Rabi model with a Kerr term: which of two sectors lies lower

A doublet (σz = ±1, σ₊ = σ₋† = |↑⟩⟨↓|) couples to an untruncated oscillator a. In units of a's quantum,
H = a†a + 0.5σz + 0.25a†²a² + (a + a†)(σ₊ + σ₋).
E₁ is the lowest energy among the states that H connects to |0,↓⟩ (no quanta), and E₂ the same for |0,↑⟩. Enclose E₂ − E₁.

Bounds, which may include a small safety margin, are rounded outwards (lower ones down, upper ones up), and pivots are rounded down. Gaps come from the printed numbers.

First sector. aσ₊ annihilates |0,↓⟩, and a†σ₊ and a†σ₋ alternately generate |0,↓⟩, |1,↑⟩, |2,↓⟩, |3,↑⟩, |4,↓⟩, …. In this chain d(n) = ⟨n|H|n⟩ and β(n) = ⟨n−1|H|n⟩², counting sites from 0.
|2j,↓⟩: d(2j) = 2j − 0.5 + 0.25(2j)(2j−1) = j² + 1.5j − 0.5, β(2j) = 2j.
|2j+1,↑⟩: d(2j+1) = (2j+1) + 0.5 + 0.25(2j+1)(2j) = j² + 2.5j + 1.5, β(2j+1) = 2j+1.
Thus d = −0.5, 1.5, 2, 5, 6.5, 10.5, 13, 18, … and β = 0, 1, 2, 3, 4, 5, 6, 7, ….

Second sector. aσ₋ annihilates |0,↑⟩, and a†σ₋ and a†σ₊ alternately generate |0,↑⟩, |1,↓⟩, |2,↑⟩, |3,↓⟩, |4,↑⟩, ….
|2j,↑⟩: d(2j) = 2j + 0.5 + 0.25(2j)(2j−1) = j² + 1.5j + 0.5, β(2j) = 2j.
|2j+1,↓⟩: d(2j+1) = (2j+1) − 0.5 + 0.25(2j+1)(2j) = j² + 2.5j + 0.5, β(2j+1) = 2j+1.
Thus d = 0.5, 0.5, 3, 4, 7.5, 9.5, 14, 17, … and β = 0, 1, 2, 3, 4, 5, 6, 7, ….

In the first sector, ψ = (20, −11, 6, −2) has Σψ² = 561 and Σdψ² = −200 + 181.5 + 72 + 20 = 73.5, and the links subtract 2(220√1 + 66√2 + 12√3) ≥ 668.24, so ⟨H⟩ ≤ (73.5 − 668.24)/561 ≤ −1.06. For any weight q > 0, a link can lower the energy by at most qψ(n)² + (β/q)ψ(n−1)², by a completed square. So H ≥ diag R, with R(n) = d(n) − q(n) − β(n+1)/q(n+1) and q(0) = 0. In the second sector, q(2j) = 1.25(2j) and q(2j+1) = 1.25(2j+1) give
R(2j) = j² + 1.5j + 0.5 − 1.25(2j) − 0.8 = j² − j − 0.3,
R(2j+1) = j² + 2.5j + 0.5 − 1.25(2j+1) − 0.8 = j² − 1.55.
Beyond site 4, R(n) ≥ R(5) = 2.45 ≥ x = −0.865, so there the pivots of H − x, eliminated inwards by p(n) = d(n) − x − β(n+1)/p(n+1), are at least q(n). From q(5) = 6.25, rounding down:
p(4): 8.365 − 5/6.25 → 7.565
p(3): 4.865 − 4/7.565 → 4.336
p(2): 3.865 − 3/4.336 → 3.173
p(1): 1.365 − 2/3.173 → 0.734
p(0): 1.365 − 1/0.734 → 0.002
All are positive, so E₂ ≥ −0.865 > −1.06 ≥ E₁.

Conversely, for E₂, ψ = (15, −20, 9, −4, 1) has Σψ² = 723 and Σdψ² = 112.5 + 200 + 243 + 64 + 7.5 = 627, and the links subtract 2(300√1 + 180√2 + 36√3 + 4√4) ≥ 1249.82, so ⟨H⟩ ≤ (627 − 1249.82)/723 ≤ −0.861. For E₁, q(2j) = 1.6(2j) and q(2j+1) = 1.6(2j+1) give
R(2j) = j² + 1.5j − 0.5 − 1.6(2j) − 0.625 = j² − 1.7j − 1.125,
R(2j+1) = j² + 2.5j + 1.5 − 1.6(2j+1) − 0.625 = j² − 0.7j − 0.725.
Beyond site 3, R(n) ≥ R(4) = −0.525 ≥ x = −1.066, and from q(4) = 6.4:
p(3): 6.066 − 4/6.4 → 5.441
p(2): 3.066 − 3/5.441 → 2.514
p(1): 2.566 − 2/2.514 → 1.77
p(0): 0.566 − 1/1.77 → 0.001
Hence 0.195 ≤ E₂ − E₁ ≤ −0.861 + 1.066 = 0.205.

With more digits, and the two gaps' sum relative to the splitting of about 0.201:
last site kept | E₁ | E₂ | both gaps/splitting | decided | time
1 | [−1.83, −0.91] | [−0.98, −0.49] | 7.0 | no | 5 ms
2 | [−1.071, −1.033] | [−0.877, −0.797] | 0.59 | yes | 5 ms
3 | [−1.0652, −1.0612] | [−0.870, −0.855] | 0.095 | yes | 7 ms
4 | [−1.06480, −1.06446] | [−0.86381, −0.86291] | 0.0062 | yes | 6 ms
6 | [−1.06469153, −1.06469108] | [−0.8634504, −0.8634490] | 9.2e-6 | yes | 6 ms
So 0.2012406 ≤ E₂ − E₁ ≤ 0.2012426 from the last row, against 1 without the coupling. The last row's upper states have ⟨a†a⟩ ≈ 0.387 and ⟨σz⟩ ≈ −0.540, against ⟨a†a⟩ ≈ 0.847 and ⟨σz⟩ ≈ −0.166 (uncertified).

With the couplings scaled by λ:
λ | E₂ − E₁
0.25 | [0.757, 0.758]
0.5 | [0.536, 0.537]
0.75 | [0.346, 0.347]
1 | [0.201, 0.202]
1.25 | [0.103, 0.104]
1.5 | [0.0468, 0.0469]
2 | [0.00488, 0.00489]